The bottom of a frustrated band on an infinite decorated chain of four sites per cell

The operator cᵢ† puts a particle on site i. H is the sum of h over all shifts of the site numbers by multiples of 4. Enclose the lowest one-particle energy E₀ for
  (a) h = (−2c₁†c₂ − 2c₂†c₃ + 2c₂†c₆ + c₂†c₇ + 2c₃†c₄ + c₃†c₆ − 2c₄†c₅ + c₄†c₆ + h.c.) − c₃†c₃
  (b) h = (−c₁†c₂ − c₂†c₃ + c₂†c₆ − c₂†c₇ − c₃†c₄ − c₃†c₆ + c₄†c₅ − c₄†c₆ + h.c.)
  (c) h = (2c₁†c₂ + c₂†c₃ + c₂†c₆ + c₂†c₇ + c₃†c₄ + 2c₃†c₆ + 2c₄†c₅ + 2c₄†c₆ + h.c.) − c₁†c₁
  (d) h = (c₁†c₂ − c₂†c₃ − c₂†c₆ + c₂†c₇ + c₃†c₄ + c₃†c₆ − c₄†c₅ − c₄†c₆ + h.c.) + 2c₁†c₁ + 2c₃†c₃ + c₄†c₄

Bounds are rounded outwards (lower ones down, upper ones up). Percentages come from the rounded numbers as printed.

(a) For amplitudes that gain a phase z = exp(ik) per cell, H becomes
  [0, −2, 0, −2z⁻¹]
  [−2, 2z + 2z⁻¹, −2 + z + z⁻¹, z⁻¹]
  [0, −2 + z⁻¹ + z, −1, 2]
  [−2z, z, 2, 0]
Making every hopping negative can only lower E₀, as replacing ψ by |ψ| shows. The least ratio Hψ/ψ of any positive ψ is then a lower bound (Barta). With all hoppings negative and z = 1, (3, 7, 5, 3) goes to (−20, −57, −39, −23), so E₀ ≥ −57/7 ≥ −8.15.

With the true signs, and x = cos k in [−1, 1], the leading minors of H + 7.3 are
  7.3
  29.2x + 49.29 ≥ 20.09, least at x = −1
  −29.2x² + 242.36x + 281.327 ≥ 9.767, least at x = −1
  −170.76x² + 1493.228x + 1692.9771 ≥ 28.9891, least at x = −1
The last is never negative and the others are positive, so by Sylvester's criterion E₀ ≥ −7.3. But det(H + 7.2) = −165.76x² + 1428.352x + 1579.2576 is −14.8544 at x = −1, so a level lies below −7.2.

Hence −7.3 ≤ E₀ ≤ −7.2, a gap of 1.4% of the upper bound's depth below the spectrum's mean (at −1/4). Numerically (uncertified) E₀ ≈ −7.2348, so the lower bound has 65% of the slack.

(b) Now H(z) is
  [0, −1, 0, z⁻¹]
  [−1, z + z⁻¹, −1 − z − z⁻¹, −z⁻¹]
  [0, −1 − z⁻¹ − z, 0, −1]
  [z, −z, −1, 0]
With all hoppings negative and z = 1, (2, 7, 5, 3) goes to (−10, −34, −24, −14), so E₀ ≥ −5.

With the true signs, the leading minors of H + 3.1 are
  3.1
  6.2x + 8.61 ≥ 2.41, least at x = −1
  −12.4x² + 6.82x + 23.591 ≥ 4.371, least at x = −1
  −42.84x² + 8.542x + 52.5021 ≥ 1.1201, least at x = −1
So E₀ ≥ −3.1. But det(H + 3) = −40x² + 6x + 44 is −2 at x = −1, so a level lies below −3.

Hence −3.1 ≤ E₀ ≤ −3, a gap of 3.3% of the upper bound's depth below the spectrum's mean (at 0). Numerically E₀ ≈ −3.0664, so the upper bound has 66% of the slack.

(c) Now H(z) is
  [−1, 2, 0, 2z⁻¹]
  [2, z + z⁻¹, 1 + z + 2z⁻¹, 2z⁻¹]
  [0, 1 + z⁻¹ + 2z, 0, 1]
  [2z, 2z, 1, 0]
With all hoppings negative and z = 1, (5, 9, 6, 5) goes to (−33, −62, −41, −34), so E₀ ≥ −62/9 ≥ −6.89.

With the true signs, the leading minors of H + 4.3 are
  3.3
  6.6x + 10.19 ≥ 3.59, least at x = −1
  −26.4x² + 8.58x + 37.217 ≥ 2.237, least at x = −1
  −71.12x² + 25.094x + 101.1231 ≥ 4.9091, least at x = −1
So E₀ ≥ −4.3. But det(H + 4.2) = −65.92x² + 21.056x + 85.8816 is −1.0944 at x = −1, so a level lies below −4.2.

Hence −4.3 ≤ E₀ ≤ −4.2, a gap of 2.5% of the upper bound's depth below the spectrum's mean (at −1/4). Numerically E₀ ≈ −4.2197, so the lower bound has 80% of the slack.

(d) Now H(z) is
  [2, 1, 0, −z⁻¹]
  [1, −z − z⁻¹, −1 + z + z⁻¹, −z⁻¹]
  [0, −1 + z⁻¹ + z, 2, 1]
  [−z, −z, 1, 1]
With all hoppings negative and z = 1, (2, 9, 5, 3) goes to (−8, −38, −20, −13), so E₀ ≥ −13/3 ≥ −4.34.

With the true signs, the leading minors of H + 2.8 are
  4.8
  −9.6x + 12.44 ≥ 2.84, least at x = 1
  −19.2x² − 26.88x + 54.912 ≥ 8.832, least at x = 1
  −84.16x² − 79.344x + 170.3456 ≥ 6.8416, least at x = 1
So E₀ ≥ −2.8. But det(H + 2.7) = −80.36x² − 71.706x + 149.8291 is −2.2369 at x = 1, so a level lies below −2.7.

Hence −2.8 ≤ E₀ ≤ −2.7, a gap of 2.5% of the upper bound's depth below the spectrum's mean (at 5/4). Numerically E₀ ≈ −2.7260, so the lower bound has 74% of the slack.